A ground-state mean from energy bounds: a compass model in a field on a star with four arms

Each site has a spin ½ with Pauli matrices X, Y, Z, and a string is a product of these. Enclose ⟨O⟩ in any ground state, for
  (a) H = −4X₁X₂ − 4Y₁Y₃ − 4Z₁Z₄ − 4X₁X₅ − Y₁ − 2Y₂ − 2Y₃ − 2Y₄ − 2Y₅
    O = Y₁Y₃
  (b) H = −4X₁X₂ − 4Z₁Z₃ − 4X₁X₄ − 4Y₁Y₅ − 2X₁ − X₂ − X₃ − X₄ − X₅
    O = Y₁Y₅

Bounds are rounded outwards (lower ones down, upper ones up). Percentages come from the rounded numbers as printed.

(a) For an upper bound, start from the state with Y₁ = Y₂ = Y₃ = Y₄ = Y₅ = 1. With c = cos θ and s = sin θ, U = exp(iθG/2) has U†PU = cP + i·sPG if P anticommutes with G. Apply U in turn for
  G = X₁Z₅, c₁ = 15/17, s₁ = 8/17
  G = X₁Z₂, c₂ = 15/17, s₂ = 8/17
  G = Z₁X₄, c₃ = 12/13, s₃ = −5/13
Only products of the fixed strings have nonzero means in the starting state, so ⟨X₁X₂⟩ = s₂c₃ = 96/221, ⟨Y₁Y₃⟩ = ⟨Y₁⟩ = c₁c₂c₃ = 2700/3757, ⟨Z₁Z₄⟩ = −s₃ = 5/13, ⟨X₁X₅⟩ = s₁c₃ = 96/221, ⟨Y₂⟩ = c₂ = 15/17, ⟨Y₃⟩ = 1, ⟨Y₄⟩ = c₃ = 12/13, ⟨Y₅⟩ = c₁ = 15/17. This gives ⟨H⟩ = −4·(96/221) − 4·(2700/3757) − 4·(5/13) − 4·(96/221) − 2700/3757 − 2·(15/17) − 2 − 2·(12/13) − 2·(15/17) ≤ −15.9824.

If K = H + λO has ⟨K⟩ ≥ L in every state, then in a ground state λ⟨O⟩ is at least L minus the trial energy.

For λ = 4, K = −4X₁X₂ − 4Z₁Z₄ − 4X₁X₅ − Y₁ − 2Y₂ − 2Y₃ − 2Y₄ − 2Y₅. On any set of mutually anticommuting strings P, Σ⟨P⟩² ≤ 1, because the operator Σ⟨P⟩P has the mean Σ⟨P⟩² and squares to that same number. These inequalities can be added with weights. The weighted sets
  5 × {X₁X₂, Y₂}
  3 × {Y₃}
  3 × {X₁X₂, Z₁Z₄, Y₁}
  4 × {Z₁Z₄, Y₄}
  3 × {Z₁Z₄, X₁X₅, Y₁}
  5 × {X₁X₅, Y₅}
add up to 8⟨X₁X₂⟩² + 10⟨Z₁Z₄⟩² + 8⟨X₁X₅⟩² + 6⟨Y₁⟩² + 5⟨Y₂⟩² + 3⟨Y₃⟩² + 4⟨Y₄⟩² + 5⟨Y₅⟩² ≤ 23. By Cauchy–Schwarz, with each squared coupling divided by its coefficient in that sum,
  ⟨K⟩² ≤ 23·(16/8 + 16/10 + 16/8 + 1/6 + 4/5 + 4/3 + 4/4 + 4/5) = 2231/10,
so ⟨O⟩ ≥ (−√(2231/10) + 15.9824)/4 ≥ 0.261.

For λ = −4, K = −4X₁X₂ − 8Y₁Y₃ − 4Z₁Z₄ − 4X₁X₅ − Y₁ − 2Y₂ − 2Y₃ − 2Y₄ − 2Y₅. The weighted sets
  2 × {X₁X₂, Y₂}
  2 × {Y₃}
  5 × {X₁X₂, Y₁Y₃, Z₁Z₄}
  2 × {Z₁Z₄, Y₄}
  4 × {Y₁Y₃, Z₁Z₄, X₁X₅}
  1 × {Z₁Z₄, X₁X₅, Y₁}
  2 × {X₁X₅, Y₅}
add up to 7⟨X₁X₂⟩² + 9⟨Y₁Y₃⟩² + 12⟨Z₁Z₄⟩² + 7⟨X₁X₅⟩² + ⟨Y₁⟩² + 2⟨Y₂⟩² + 2⟨Y₃⟩² + 2⟨Y₄⟩² + 2⟨Y₅⟩² ≤ 18. By Cauchy–Schwarz,
  ⟨K⟩² ≤ 18·(16/7 + 64/9 + 16/12 + 16/7 + 1 + 4/2 + 4/2 + 4/2 + 4/2) = 2774/7,
so ⟨O⟩ ≤ (√(2774/7) − 15.9824)/4 ≤ 0.982.

Hence 0.261 ≤ ⟨O⟩ ≤ 0.982, which is 36% of [−1, 1]. Numerically (uncertified) ⟨O⟩ ≈ 0.659.

(b) For an upper bound, start from the state with X₁ = X₂ = X₃ = X₄ = X₅ = 1. Apply U in turn for
  G = Y₁Z₃, c₁ = 12/13, s₁ = 5/13
  G = Y₁Z₅, c₂ = 24/25, s₂ = −7/25
Then ⟨X₁X₂⟩ = ⟨X₁X₄⟩ = ⟨X₁⟩ = c₁c₂ = 288/325, ⟨Z₁Z₃⟩ = s₁c₂ = 24/65, ⟨Y₁Y₅⟩ = −s₂ = 7/25, ⟨X₂⟩ = ⟨X₄⟩ = 1, ⟨X₃⟩ = c₁ = 12/13, ⟨X₅⟩ = c₂ = 24/25. This gives ⟨H⟩ = −4·(288/325) − 4·(24/65) − 4·(288/325) − 4·(7/25) − 2·(288/325) − 1 − 12/13 − 1 − 24/25 = −4986/325 ≤ −15.3415.

For λ = 1, K = −4X₁X₂ − 4Z₁Z₃ − 4X₁X₄ − 3Y₁Y₅ − 2X₁ − X₂ − X₃ − X₄ − X₅. The weighted sets
  1 × {X₂}
  1 × {Z₁Z₃, X₃}
  1 × {X₄}
  4 × {X₁X₂, Z₁Z₃, Y₁Y₅}
  4 × {Z₁Z₃, X₁X₄, Y₁Y₅}
  2 × {Z₁Z₃, Y₁Y₅, X₁}
  1 × {Y₁Y₅, X₅}
add up to 4⟨X₁X₂⟩² + 11⟨Z₁Z₃⟩² + 4⟨X₁X₄⟩² + 11⟨Y₁Y₅⟩² + 2⟨X₁⟩² + ⟨X₂⟩² + ⟨X₃⟩² + ⟨X₄⟩² + ⟨X₅⟩² ≤ 14. By Cauchy–Schwarz,
  ⟨K⟩² ≤ 14·(16/4 + 16/11 + 16/4 + 9/11 + 4/2 + 1 + 1 + 1 + 1) = 2506/11,
so ⟨O⟩ ≥ (−√(2506/11) + 15.3415) ≥ 0.247.

For λ = −1, K = −4X₁X₂ − 4Z₁Z₃ − 4X₁X₄ − 5Y₁Y₅ − 2X₁ − X₂ − X₃ − X₄ − X₅. The weighted sets
  1 × {X₂}
  1 × {Z₁Z₃, X₃}
  1 × {X₄}
  4 × {X₁X₂, Z₁Z₃, Y₁Y₅}
  4 × {Z₁Z₃, X₁X₄, Y₁Y₅}
  2 × {Z₁Z₃, Y₁Y₅, X₁}
  1 × {Y₁Y₅, X₅}
add up to 4⟨X₁X₂⟩² + 11⟨Z₁Z₃⟩² + 4⟨X₁X₄⟩² + 11⟨Y₁Y₅⟩² + 2⟨X₁⟩² + ⟨X₂⟩² + ⟨X₃⟩² + ⟨X₄⟩² + ⟨X₅⟩² ≤ 14. By Cauchy–Schwarz,
  ⟨K⟩² ≤ 14·(16/4 + 16/11 + 16/4 + 25/11 + 4/2 + 1 + 1 + 1 + 1) = 2730/11,
so ⟨O⟩ ≤ (√(2730/11) − 15.3415) ≤ 0.413.

Hence 0.247 ≤ ⟨O⟩ ≤ 0.413, which is 8.3% of [−1, 1]. Numerically ⟨O⟩ ≈ 0.323.